The lowest energy per electron in the pair-hopping model on the stacked kagome lattice

Spin-½ electrons move on an infinite three-dimensional lattice with sites A, B and C in each cell. Each cell's bonds, with the far end's cell offset in brackets, are of two types:
  α: A–B, A–C, B–C, B–A(1,0,0), C–A(0,1,0), B–C(1,−1,0)
  β (between layers): A–A(0,0,1), B–B(0,0,1), C–C(0,0,1)
Each site has six bonds.

  H = Σ_bonds [−t T_ij − W P_ij] + Σ_sites U d_i,

with T_ij = Σ_σ (c†_iσ c_jσ + h.c.), n_i = n_i↑ + n_i↓, d_i = n_i↑ n_i↓ and P_ij = c†_i↑ c†_i↓ c_j↓ c_j↑ + h.c. Here t = 1, W = −1 and U = −2. What is the least x = x_c for which H + xN ≥ 0 at every electron number N? Then −x_c is the infimum of the energy per electron.

Bounds are rounded outwards (lower ones down, upper ones up), and Lanczos's values of Δ up; a tiny safety margin can shift even round values. Percentages come from the printed bounds.

A lower bound on x_c. A pair of energy Δ shows that x_c ≥ −Δ/2. At wave vector k the one-electron levels solve ε³ + (6 cos k₃)ε² − (2 cos k₁ + 2 cos k₂ + 2 cos(k₁ − k₂) − 6 cos 2k₃)ε + 4 + 4 cos k₁ + 4 cos k₂ − 6 cos k₃ − 2 cos(k₁ + k₃) − 2 cos(k₁ − k₃) + 4 cos(k₁ − k₂) − 2 cos(k₂ + k₃) − 2 cos(k₂ − k₃) − 2 cos(k₁ − k₂ + k₃) − 2 cos(k₁ − k₂ − k₃) + 2 cos 3k₃ = 0. Apply c†_A↑ c†_A↓ + c†_B↑ c†_B↓ + c†_C↑ c†_C↓, summed over the cells R with phase exp(ik·R) at k = (0, 0, 0), to the empty lattice. Lanczos's recursion from this state has the diagonal elements 4, −4/3, −292/195, ≈−2.0111, ≈−2.0658 and squared couplings 24, 260/9, 101604/4225, ≈26.155. Numbers marked ≈ are rounded from exact fractions, which the later steps use. Two vectors give Δ = 4/3 − √(64/9 + 24) ≤ −4.2444, and further ones −7.8798, −9.3804 and −10.2534.
A larger basis has every configuration, up to translation, that H reaches in a few steps from a pair within one site. With 75 of them, the lowest Δ is about −7.972 at k = (0, 0, 0), −7.392 at (0, 0, π/2), −6.596 at (0, 0, π), −7.804 at (0, π/2, 0), −7.504 at (0, π, 0), −6.979 at (0, π, π/2) and −6.772 at (2π/3, 2π/3, 2π/3). At k = (0, 0, 0) the proved bounds are:
steps | configurations | x_c is at least
1 | 21 | 2.2516
2 | 75 | 3.9858
3 | 195 | 4.7479
4 | 411 | 5.1963
5 | 747 | 5.4436
One electron at k = (0, 0, 0) has energy at most −6.0000, so x_c ≥ 6, which is better.

An upper bound. Spread the terms of one cell of H + xN over equivalent places in a cluster operator h, or in several (I, II, …). The whole is then a positive sum of symmetric copies of these, so if the empty state is lowest in each, it is an exact ground state. The table has the least x for which this was proved, with each type of term's total shared equally and with the shares optimized. In equal sharing, each of several clusters counts once for every symmetric copy that it has per cell. All sites are equivalent. Sites are named by position, so B100 is site B of cell (1,0,0).
row | sites | bonds | equal weights | optimized | excess over 6 | seconds
(a) | A000 A001; A000 B000 | 1β; 1α | 6.001 | 6.001 | 0.017% | <0.1
(b) | A000 B000 A001 | 1α 1β | 6.709 | 6.001 | 0.017% | <0.1
(c) | A000 B000 A001 B001 | 2α 2β | 6.001 | 6.001 | 0.017% | <0.1
(d) | A000 B000 C000 A001 | 3α 1β | 6.363 | 6.001 | 0.017% | <0.1
(e) | A000 B000 C000 A001 B001 | 4α 2β | 6.203 | 6.001 | 0.017% | <0.1
(f) | A000 A001 B001 C001 A002 | 3α 2β | 7.306 | 6.001 | 0.017% | 0.1
(g) | A000 B000 C000 A001 B001 C001 | 6α 3β | 6.001 | 6.001 | 0.017% | 0.2
(h) | A010 B010 C010 B011 C100 A110 | 6α 1β | 7.598 | 6.001 | 0.017% | 0.2
(i) | A000 B000 C000 A001 B001 C001 A002 | 6α 4β | 6.501 | 6.001 | 0.017% | 0.7
(j) | B010 A011 B011 C011 B012 C101 A111 | 6α 2β | 7.492 | 6.001 | 0.017% | 0.8

Row (a), with sites numbered from 1 as listed, has bonds β 12 in I and α 12 in II. At x = 6.01, take
  h on I = −3 T_12 + 3 P_12 − 2(d_1 + d_2)/2 + 6.01(n_1 + n_2)/2.
  h on II = −6 T_12 + 6 P_12 − 4(d_1 + d_2)/2 + 12.02(n_1 + n_2)/2.
With 1, 2, … electrons the lowest levels are all positive: about 0.005, 0.93, 5.02, 10.02 on I; 0.01, 1.85, 10.03, 20.04 on II. So x_c ≤ 6.01. The table's 6.001 has a separate certificate, not shown, with less rounded coefficients.

Once optimized, all rows tie. Result: 6 ≤ x_c ≤ 6.001. So no larger complex can lie more than 0.001 per electron below the best of the trial states. The upper bound comes from the separate certificate for row (a).